Can H₉⁸⁺ as a centred cube hold together at any size?

Nucleus 1 (charge 1) is at the origin; nuclei 2–9 (charge 1) are a from the origin along (±1,±1,±1). They are held fixed. An electron in ℝ³, at distances r₁, …, r₉ from them, has H = −½Δ − 1/r₁ − … − 1/r₉ in atomic units. Does its ground energy E(a), plus the nuclear repulsion, ever fall below hydrogen's −0.5? If the charges are multiplied by t, below which t* does some size fall under the scaled atom's −0.5t²?

Bounds are rounded outwards (lower ones down, upper ones up), with coefficients of −1/a² rounded up and sizes after "up to" rounded down. The gap comes from the printed bounds.

The point group Oh makes the sites within {2–9} equivalent. The repulsion is u/a with u = 8/1 + 12/1.15 + 12/1.63 + 4/2, which with exact distances is between 27.7 and 27.8. So H₉⁸⁺ can be bound only where B = a(−0.5 − E) exceeds u.

Large a. For any vector field F, ‖∇ψ + Fψ‖² ≥ 0 shows that E is above the least value of W = potential + ½div F − ½F². Take F radial, of size Z(1 − r²/(0.5a)²), within 0.5a of each nucleus Z, and zero elsewhere. There the other charges Z′, at distances xa, attract by at most Φ/a + Gr/a², with Φ = Σ Z′/x and G = Σ Z′/(x(x − 0.5)). So W ≥ −Z²/2 − Φ/a − Gr/a² + (Z²r²/2 − 2Zr)/(0.5a)². Minimizing over r leaves −Z²/2 − Φ/a − (2 + 0.25G/Z)²/(0.5a²). Outside, W is harmonic, and it jumps up on leaving a sphere, so it is no lower. With exact distances and Φ and G rounded up, E is above the least of these:
site 1: Φ = 8/1 ≈ 8 and G = 8/(1×0.5) ≈ 16, giving −0.5 − 8/a − 72/a²;
site 2: Φ = 1/1 + 3/1.15 + 3/1.63 + 1/2 ≈ 5.94 and G = 1/(1×0.5) + 3/(1.15×0.655) + 3/(1.63×1.13) + 1/(2×1.5) ≈ 7.93, giving −0.5 − 5.94/a − 31.8/a².

Small a. E rises with a (Lieb–Simon) from the united atom's −40.5, so B ≤ u up to a = 27.7/40 ≥ 0.69. Birman–Schwinger floors carry that on. They keep 2 shells of Sturmians a site, and overstate the attraction by giving all later shells the next one's strength, 1/3:
E(0.69) ≥ −10.7 covers a ≤ 27.7/10.2, so up to 2.7.
E(2.7) ≥ −6.73 covers a ≤ 27.7/6.23, so up to 4.4.
From 4.4 on, the large-a formula gives B ≤ 24.4 ≤ 27.7. So no size of this H₉⁸⁺ is bound. With 1 shell the steps only get to 2.2. It takes 2 steps with 2 shells (30 ms) and 2 steps with 3 shells (20 ms).

Charges times t, at size a/t, have t² times the energy and t³ times the repulsion, so t* = sup B/u. (Below it the cluster beats one atom and bare nuclei, though it may still break up in other ways.) The floors below use 20 shells, or where starred Neumann bracketing with a sphere around each nucleus. Between rows E rises, and a²E lies above its chord, being a minimum of functions linear in a. That gives a ceiling on B throughout the stretch from the row before. The last column, from Gaussians, is uncertified.
a | E ≥ | B ≤ | B ≤, throughout | B ≈
0.5 | −13.07 | 6.29 | 6.54 | 6.28
1 | −7.806 | 7.31 | 7.31 | 7.30
1.5 | −5.631 | 7.70 | 7.70 | 7.70
2 | −4.438 | 7.88 | 7.88 | 7.87
2.5 | −3.684 | 7.96 | 7.96 | 7.96
3 | −3.166 | 8.00 | 8.00 | 7.99
4 | −2.504 | 8.02 | 8.05 | 8.01
5 | −2.104 | 8.02 | 8.05 | 8.01
6 | −1.839 | 8.04 | 8.06 | 8.00
8 | −1.510 | 8.08 | 8.14 | 8.00
10 | −1.318 | 8.18 | 8.20 | 8.00
12 | −1.194 | 8.33 | 8.34 | 8.00
15 | −1.081 | 8.72 | 8.72 | 8.00
20 | −0.9902 | 9.81 | 9.81 | 8.00
25 | −0.9071* | 10.18 | 10.20 | 8.00
30 | −0.8271* | 9.82 | 10.18 | 8.00
40 | −0.7356* | 9.43 | 10.00 | 8.00
Beyond 40, the large-a formula gives B ≤ 9.8. At a = 4 a Sturmian trial function has E ≤ −2.5, so B reaches 8. The ceiling 10.2 comes from 20 ≤ a ≤ 25, where B is really about 8.00, so most of the slack there is in the floors. So 8/27.8 ≤ t* ≤ 10.2/27.7, or t* is in [0.287, 0.369], a gap of 29% of the lower end.